Closed-form bounds for a C₁₄H₁₂ hydrocarbon with two hexagons in the Hubbard model

The molecule is C₁₄H₁₂, with the SMILES C=C1C=C2C(=C)C=CC=C2C(=C)C1=C. Its 14 carbons, numbered in that order, have one π orbital each, and the 15 bonds are 1–2–3–4–5–6, 7–8–9–10–11–12, 13–14, 2–13, 4–10, 5–7 and 11–13. The Hamiltonian is H = −t Σ hᵢⱼ + U Σ nᵢ↑nᵢ↓, where hᵢⱼ = Σσ (c†ᵢσ cⱼσ + h.c.) hops along a bond. Here t = 1 and U = 6, so energies are in units of t.

We bracket E₀, the lowest energy of this finite lattice model with 14 π electrons, from the bond graph and its spectrum. Working figures are rounded, while bounds come from interval arithmetic.

Bounds are rounded outwards (lower ones down, upper ones up), and working figures to the nearest. Gaps and percentages come from the printed bounds, and a percentage after “at least” is rounded down.

The graph is bipartite, with the seven atoms 1, 3, 5, 8, 10, 12 and 13 on one sublattice and seven on the other, so by Lieb's theorem the ground state has spin 0. Its adjacency matrix A has no zero eigenvalues, and the eigenvalues are ±x, where y = x² solves y⁷ − 15y⁶ + 83y⁵ − 215y⁴ + 271y³ − 153y² + 28y − 1 = 0. So x = 2.4475, 1.9276, 1.5588, 1.1824, 1.0858, 0.4903 and 0.2160. Dropping the repulsion gives E₀ ≥ −2Σx ≥ −17.817.

At half filling the repulsion equals 3Σ(nᵢ − 1)². Give each atom all of its repulsion and half of each hop. Its d neighbours act as one orbital with hopping √d/2, so that star's lowest energy is 1.5 − √(2.25 + d). With four of degree 1, four of degree 2 and six of degree 3, E₀ ≥ −4×0.3028 − 4×0.5616 − 6×0.7913 = −8.2054.

Langer and Mattis's bound splits H − 21 by spin, into two copies of Tσ + 1.5Σsᵢ(nᵢσ − ½), where Tσ is one spin's hopping and sᵢ = 2nᵢ,−σ − 1 = ±1 is conserved. With s the diagonal matrix of those signs, each is at least −½tr√(A² + 2.25 − 1.5(As + sA)). Changing sign on one sublattice reverses only the last term, so by concavity it can be dropped:
E₀ ≥ 21 − tr√(A² + 2.25) ≈ 21 − 2(2.8706 + 2.4425 + 2.1633 + 1.9100 + 1.8517 + 1.5781 + 1.5155) = −7.6634, and the certified bound is E₀ ≥ −7.664.

For upper bounds, let the two spins fill the negative levels of −A with opposite staggered potentials ±Δ. At Δ = 2.7, with ω = √(x² + Δ²), each eigenvalue ±x contributes −x²/ω to the hopping energy and Δ/ω to the total staggered moment.

x | eigenvalues | ω | x²/ω | Δ/ω
2.4475 | 2 | 3.6442 | 1.6438 | 0.7409
1.9276 | 2 | 3.3175 | 1.1200 | 0.8139
1.5588 | 2 | 3.1177 | 0.7794 | 0.8660
1.1824 | 2 | 2.9476 | 0.4743 | 0.9160
1.0858 | 2 | 2.9101 | 0.4051 | 0.9278
0.4903 | 2 | 2.7442 | 0.0876 | 0.9839
0.2160 | 2 | 2.7086 | 0.0172 | 0.9968

The hopping energy is −9.0548, and the moment per atom is m = 0.89219. Each atom's double occupancy is (1 − mᵢ²)/4, and uneven moments only lower the total, so this spin-density wave's repulsion is at most 21(1 − m²) ≈ 4.2839, and E₀ ≤ −4.770. A self-consistent unrestricted determinant reaches −4.805, with |n↑ − n↓| = 0.95 (1, 6, 12, 14), 0.89 (3, 7, 8, 9) and 0.84 (2, 4, 5, 10, 11, 13) on the atoms in brackets.

A product of singlets puts the six-electron ground state on the hexagon {4, 5, 7, 8, 9, 10} (at most −2.6485) and the two-electron one on 2–3, 11–12 and 13–14 (3 − √13 = −0.6056 each), and leaves one electron on each of atoms 1 and 6. The other six bonds average to zero, so E₀ ≤ −4.465.

With the unrestricted determinant, −7.664 ≤ E₀ ≤ −4.805, a gap of 60% of that state's binding energy from separate atoms. A matrix-product state of bond dimension 200 reaches −6.078, so at least 44% of that gap is on the upper side. Redoing the closed-form constructions at other U, with Δ retuned (to 0, the free determinant, for U ≤ 1), gives:

U | E₀ ≥ | ≤ spin-density wave | ≤ product of singlets | gap to the best of these
0.5 | −16.218 | −16.066 | −12.571 | 0.95%
1 | −14.873 | −14.316 | −11.285 | 3.9%
2 | −12.702 | −10.981 | −9.117 | 16%
4 | −9.658 | −6.792 | −6.153 | 42%
8 | −6.289 | −3.649 | −3.464 | 72%
16 | −3.549 | −1.862 | −1.798 | 91%